The head of the 1 ← 0 band of ⁸⁷Rb¹⁵N

For the ³Σ⁻ state of ⁸⁷Rb¹⁵N, with electron spin ignored, let ρ = r/(2.775 Å) > 0 be the scaled bond length and z = 1 − 1/ρ. At rotational quantum number J, in cm⁻¹,

H_J = 0.1711(−d²/dρ² + J(J + 1)/ρ²) + V, V = 85200z² − 136000z³ − 48000z⁴ − 74000z⁵ + 1600000z⁶.

The constant B = 0.1711 belongs to the reduced mass 12.792 u. V was fitted to B3LYP/def2-TZVPP energies from 2.42 to 3.47 Å (rms error 1 cm⁻¹ about its unrounded minimum) and made to keep a single well outside that range; the rounded numbers define H_J.

Its eigenvalues are E(v, J), v = 0, 1, …. The R branch has lines R(J) = E(1, J + 1) − E(0, J). Find a J at which they stop rising and turn back, and prove it. All claims are about this model, not about experiment.

Bounds, including derived ones, are rounded outwards (lower ones down, upper ones up). Widths come from the rounded bounds, not all of which are printed.

An uncertified grid solution has rotational constants B₀ = 0.170150 and B₁ = 0.168235. With m = J + 1 the lines are then near 236.90 + 0.338385m − 0.001915m², highest at J ≈ 87.4. The centrifugal term −4Dm³, with D = 0.1711²/85200 = 3.44×10⁻⁷, moves this to 80.2, and the grid's own lines peak at J = 78. A proof needs opposite signs for

R(78) − R(77) = E(1, 79) − E(1, 78) − E(0, 78) + E(0, 77),
R(79) − R(78) = E(1, 80) − E(1, 79) − E(0, 79) + E(0, 78).

Upper bounds alone decide neither. Sharp lower bounds up to v = 1 need a rough one on v = 2. Sturm's theorem gives V ≥ 49000(z + 0.006)² − 5 on z < 1. This Kratzer potential has the exact levels 49000·1.006²·(1 − g/n²) − 5, with g = 49000/0.1711 = 286382.233 and n = v + ½ + √(g + (J + ½)²). Hence E(2, 77) ≥ 1459.7 (n = 543.229584), E(2, 78) ≥ 1485.2 (n = 543.373814), E(2, 79) ≥ 1511 (n = 543.519854) and E(2, 80) ≥ 1537.2 (n = 543.667703).

At J = 79, the 2 functions ρ^(679.3 + k) exp(−666ρ), k = 0, 1, have Ritz values θ = 1181.64, 1406.42, rounded up. The residuals (H − θᵢ)φᵢ of the Ritz vectors have the Gram matrix

G ≈ [43.98, −20.52; −20.52, 165.4].

The distances to 1511 are d = 329.4, 104.6. Lehmann's lower bounds are the eigenvalues of the matrix form of Temple's formula,

θᵢδᵢⱼ − Gᵢⱼ/√(dᵢdⱼ) ≈ [1181.50, 0.11; 0.11, 1404.83],

namely E(0, 79) ≥ 1181.49 and E(1, 79) ≥ 1404.82.

The table's first two rows take their upper bounds from ρ^679.3 to ρ^680.3, times exp(−666ρ), and each later row adds one power at either end. Widths of enclosures are relative to 2B = 0.3422, the spacing of lines near the band's origin. Bounds that are not printed are kept to 7 decimals. Lehmann's times leave out optimizing the Kratzer potential and the exponents.

lower bounds | width of E(0, 79) | width of E(1, 79) | R(78) − R(77) | R(79) − R(78) | time
Kratzer | 7680% | 21200% | [−99, 100] | [−99, 100] | 200 ms
Lehmann, 2 functions | 44% | 468% | [−1.8, 1.8] | [−1.8, 1.8] | 20 ms
Lehmann, 4 functions | 0.62% | 446% | [−1.6, 1.6] | [−1.6, 1.6] | 30 ms
Lehmann, 6 functions | 0.063% | 1.3% | [−0.0031, 0.0062] | [−0.0080, 0.0012] | 30 ms
Lehmann, 8 functions | 0.00015% | 0.049% | [0.00135, 0.00167] | [−0.00361, −0.00323] | 40 ms
Lehmann, 10 functions | 2.9×10⁻⁵% | 0.0025% | [0.001516, 0.001534] | [−0.003415, −0.003396] | 40 ms
Lehmann, 12 functions | 2.9×10⁻⁵% | 2.9×10⁻⁵% | [0.0015251, 0.0015256] | [−0.0034055, −0.0034050] | 50 ms

Both signs are first decided with 8 functions. The last row gives

J | E(0, J) | E(1, J + 1) | R(J)
77 | [1129.4971788, 1129.4971789] | [1380.2855571, 1380.2855573] | [250.7883782, 250.7883785]
78 | [1155.3759547, 1155.3759548] | [1406.1658584, 1406.1658585] | [250.7899036, 250.7899038]
79 | [1181.5689018, 1181.5689019] | [1432.3554002, 1432.3554004] | [250.7864983, 250.7864986]

So the R branch of ⁸⁷Rb¹⁵N turns back at J = 78, about 13.9 cm⁻¹ above the band's origin. The rigid estimate 87.4 is 9 lines too late, and the corrected one, 80.2, is 2 lines too late.

Gaps and ratios use the printed bounds unless stated. Intermediate decimals and uncertified values are each rounded from full precision.